Do 6dσ and 6hδ cross in ClC²²⁺?

An electron in ℝ³ has H = −½Δ − 17/r_A − 6/r_B in atomic units, with A and B fixed R apart. In ξ = (r_A+r_B)/R and η = (r_B−r_A)/R, the level 6dσ has axial angular momentum m = 0, 3 nodes in ξ and 2 nodes in η, and 6hδ has m = 2, no node in ξ and 3 nodes in η (the names are those of the united atom). Are their energies E(R) ever equal?

Bounds are rounded outwards (lower ones down, upper ones up). The column "apart by at least" and the percentage come from the printed bounds.

6dσ starts from charge 23's 6d as −529/72 − 4.758R². 4sσ, 5pσ and 6dσ never cross, so at large R they end at −289/32 (n = 4 on A), −289/50 (n = 5 on A) and −289/72 (n = 6 on A), 6dσ with parabolic numbers n₁ = 3, n₂ = 2. There it is about −289/72 − 6/R + 54/(17R²).
6hδ starts from charge 23's 6h as −529/72 − 0.2329R². 3dδ, 4fδ, 5gδ and 6hδ never cross, so at large R they end at −289/18 (n = 3 on A), −289/32 (n = 4 on A), −289/50 (n = 5 on A) and −289/72 (n = 6 on A), 6hδ with parabolic numbers n₁ = 0, n₂ = 3. There it is about −289/72 − 6/R − 162/(17R²).
These series put 6dσ lower at small R and 6hδ lower at large R.

With E = −2p²/R², 2r_Ar_B(H−E) is the sum of X = −∂(ξ²−1)∂ + m²/(ξ²−1) + p²(ξ²−1) − 23Rξ on ξ > 1 and Y = −∂(1−η²)∂ + m²/(1−η²) + p²(1−η²) − 11Rη on |η| < 1. 6dσ pairs X's fourth eigenvalue α with Y's third β, and 6hδ the lowest with the fourth. As α + β grows with p and vanishes at the level, a level is above a trial energy exactly when its α + β > 0 there. On Laguerre and Legendre series, X and Y are diagonal plus a sum of squares. Dropping the squares beyond a cut gives exact floors under α and β, and zeroing the coefficients beyond it gives ceilings.
At R = 0.7 and p = 1.36, 6dσ has α ≤ −8.7 and β ≤ 8.3, so α + β ≤ −0.4; 6hδ has α ≥ −30.9 and β ≥ 31.1, so α + β ≥ 0.2. So 6dσ < −2(1.36/0.7)² < 6hδ.
At R = 1 and p = 1.92, 6dσ has α ≥ −9.5 and β ≥ 10.2, so α + β ≥ 0.7; 6hδ has α ≤ −33.1 and β ≤ 32.5, so α + β ≤ −0.6. So 6hδ < −2(1.92/1)² < 6dσ.
Hence they cross between 0.7 and 1. At 1, cuts at N Laguerre and L Legendre terms give:
N | L | 6hδ | 6dσ | apart by at least | time
5 | 5 | [−8.24, −7.48] | [−7.55, −7.08] | overlap | 7 ms
6 | 7 | [−7.561, −7.554] | [−7.206, −7.201] | 0.348 | 6 ms

Bisecting [0.7, 1], with cuts that enclose each level to 1/30 of their difference before rounding:
R | 6dσ | 6hδ | lower | N, L (each the larger of the two levels')
0.8 | [−7.543, −7.541] | [−7.489, −7.487] | 6dσ | 6, 7
0.9 | [−7.37, −7.36] | [−7.53, −7.51] | 6hδ | 6, 7
0.85 | [−7.456, −7.453] | [−7.504, −7.503] | 6hδ | 6, 8
0.82 | [−7.507, −7.506] | [−7.494, −7.493] | 6dσ | 6, 8
0.84 | [−7.472, −7.471] | [−7.501, −7.500] | 6hδ | 6, 8
0.83 | [−7.4888, −7.4886] | [−7.4972, −7.4971] | 6hδ | 6, 8
0.825 | [−7.4975, −7.4974] | [−7.4956, −7.4954] | 6dσ | 6, 8
0.828 | [−7.4923, −7.4921] | [−7.4966, −7.4964] | 6hδ | 6, 8
0.826 | [−7.49568, −7.49567] | [−7.49583, −7.49582] | 6hδ | 7, 9
A crossing lies in [0.825, 0.826], a range of 0.12%. The product RE falls as R grows, by the virial theorem, so the energy there is between 0.826×(−7.4957)/0.825 ≥ −7.505 and 0.825×(−7.4974)/0.826 ≤ −7.488, using long cuts for 6dσ's floor at 0.826 and its ceiling at 0.825.

There, uncertified, 6dσ has kinetic energy 6.05, ⟨ξ⟩ = 2.67 and ⟨η⟩ = −0.30 in its eigenfunctions of X and Y, and 6hδ has 7.77, 3.46 and −0.05, so the slopes differ by 1.72/0.825 ≈ 2.1.

Since RE falls, on a stretch [x, y] the difference 6dσ − 6hδ is at least (y × 6dσ's floor at y − x × 6hδ's ceiling at x)/y:
on [1.66, 2], (1.66×7.7 − 2×6.2)/2 ≥ 0.191;
on [1.44, 1.66], (1.44×7.6 − 1.66×6.4)/1.66 ≥ 0.192;
on [1.29, 1.44], (1.29×7.6 − 1.44×6.7)/1.44 ≥ 0.108;
on [1.18, 1.29], (1.18×7.61 − 1.29×6.79)/1.29 ≥ 0.171;
on [1.1, 1.18], (1.1×7.58 − 1.18×6.94)/1.18 ≥ 0.126;
on [1.041, 1.1], (1.041×7.56 − 1.1×7.05)/1.1 ≥ 0.104;
on [1, 1.041], (1×7.55 − 1.041×7.14)/1.041 ≥ 0.112.
That excludes a crossing from 1 to 2.